The Hartree–Fock weight in NH₂BHNHBH₂, from energy moments

B₂H₆N₂ is the planar all-trans zigzag NH₂–BH–NH–BH₂, numbered 1 to 4 in that order. Its chain bonds lie in the yz plane at ±30° to +y, with the even atoms towards +z, and all its angles are 120°. It has N1–B2 = 1.41, B2–N3 = 1.45, N3–B4 = 1.41, N–H = 1.01 and B–H = 1.19 Å. Ĥ is the Coulomb Hamiltonian of 4 π electrons (26 more are frozen) in 4 orbitals: π₁² π₂² of Hartree–Fock (RHF) in cc-pVDZ, and the 2 virtual π combinations closest to the STO-3G space. Its rounded integrals define a finite-basis problem, not the continuum one. Energies are in mEh, with totals counted from E(RHF) = −161.883 Eh. The Fock levels are π₁ −473 (44% on N3), π₂ −398 (57% on N1), π₃ 255 (65% on B4) and π₄ 366 (53% on B2). Percentages are uncertified weights of orbitals on atoms and, below, of vectors in excitations i → a of the RHF determinant (only the largest are listed).

ψ is the lowest of 20 ¹A′ states (in Cs), with energy E₀. Bound w = |⟨Φ|ψ⟩|², for the RHF determinant Φ, from its Lanczos coefficients a_k (diagonal) and b_k, which encode its energy moments, and a sharp floor under the second level. Bounds are rounded outwards. Widths are taken from the printed bounds; other table entries, intermediate steps and diagnostics use unrounded values.

As exceptions, (V/D)², the share of the variance and the share of the slack come from the printed numbers.

The second ¹A′ level (80% π₂ → π₃), rounded down, is β = 366. A verified Cholesky factorization of Ĥ − β plus a rank-one term proves that only ψ lies below it (this step needs the whole matrix, and is not timed below). So w is Φ's whole weight below 366. These are the heaviest excitations in ψ, each with the norm V and mean energy D of its part of ĤΦ, and the first-order weight (V/D)² (all uncertified):
excitation | coupling V | energy D | (V/D)² | weight in ψ
π₁ π₂ → π₃ π₄ | 54 | 1344 | 0.0016 | 0.0030
π₁² → π₄² | 57 | 1165 | 0.0024 | 0.0021
π₂² → π₄² | 50 | 1133 | 0.0019 | 0.0019
π₁² → π₃² | 35 | 1152 | 0.00092 | 0.00087
π₂² → π₃² | 32 | 1103 | 0.00084 | 0.00084

Their V² make up 95% of the variance, b₁² = 107.20². With a₁ = 0, Cantelli's inequality gives w ≥ 366²/(366² + 107.20²) ≈ 0.920. Next, a₂ = 1197.16, so the Ritz values are 598.58 ∓ √(598.58² + 107.20²) = −9.52 and 1206.68. As E₀ is below the first, averaging (Ĥ − 1206.68)² in Φ gives w ≤ (107.20² + 1206.68²)/1216.20² ≈ 0.9922 (Gauss). For the other side, the pivots of the Lanczos matrix minus β start from d₁ = −366, with d₂ = 1197.16 − 366 + 107.20²/366 = 862.6. Closing the chain with a* = β + b₂²/d₂ = 366 + 237.21²/862.6 = 431.2 makes β an eigenvalue, with the levels −10.6, 366 and 1273 (Gauss–Radau) and the lowest eigenvector (1, −0.0992, 0.0533). No spectrum with these moments has less weight below β (Chebyshev–Markov–Stieltjes), so w ≥ 1/(1 + 0.0992² + 0.0533²) ≈ 0.9874.

Repeating this for 7 steps (0.2 ms to find a_k and b_k), the lowest levels also enclose E₀ (Lehmann, Ritz). The last column uses the uncertified w = 0.98959:
k | a_k | b_k | d_k | a* | E₀ ≥ | E₀ ≤ | w ≥ | w ≤ | width/(1 − w)
1 | 0 | 107 | −366 | 335 | −31.4 | 0 | 0.920 | 1 | 7.7
2 | 1197 | 237 | 863 | 431 | −10.7 | −9.5 | 0.9874 | 0.9922 | 0.46
3 | 925 | 586 | 494 | 1062 | −10.30 | −10.01 | 0.9891 | 0.9908 | 0.16
4 | 1561 | 594 | 499 | 1074 | −10.242 | −10.180 | 0.98946 | 0.98996 | 0.048
5 | 1520 | 426 | 446 | 773 | −10.2286 | −10.2195 | 0.989572 | 0.989667 | 0.0091
6 | 1114 | 487 | 342 | 1060 | −10.2272 | −10.2253 | 0.989587 | 0.989610 | 0.0022
7 | 1277 | 441 | 217 | 1264 | −10.2270 | −10.2267 | 0.9895892 | 0.9895926 | 0.00033

At k = 3, 29% of the slack is in the lower bound, whose spectrum puts 0.0036 at 366. The true second level has 0.0020, and the heaviest excited levels have 0.0020 at 366 (80% π₂ → π₃), 0.0018 at 1141 (27% π₂² → π₃²) and 0.0017 at 1201 (23% π₁ π₂ → π₃²), uncertified. Lowering β to 178 or 65 would leave w ≥ 0.9851 or 0.962. Knowing E₀ = −10.23 would give Eckart's w ≥ 366/376.23 ≈ 0.972, and Gordon's w ≤ 1/(1 + (10.23/107.20)²) ≈ 0.991, and then [0.98918, 0.98987] at k = 2, [0.98950, 0.98965] at k = 3 and [0.989571, 0.989602] at k = 4.

Varying N3–B4, with new orbitals each time:
N3–B4 | b₁ | a₂ | b₂ | β | w ≥ (Cantelli) | w at k = 2 | w later | heaviest excitation
1.20 Å | 119 | 1233 | 231 | 400 | 0.918 | [0.9865, 0.9910] | [0.9865, 0.9910] at k = 2 | 0.30% π₁² → π₄²
1.41 Å | 107 | 1197 | 237 | 366 | 0.920 | [0.9874, 0.9922] | [0.9874, 0.9922] at k = 2 | 0.30% π₁ π₂ → π₃ π₄
1.60 Å | 98 | 1199 | 237 | 330 | 0.918 | [0.9887, 0.9935] | [0.9887, 0.9935] at k = 2 | 0.23% π₁² → π₄²
1.70 Å | 95 | 1205 | 235 | 314 | 0.916 | [0.9893, 0.9940] | [0.9893, 0.9940] at k = 2 | 0.24% π₁² → π₄²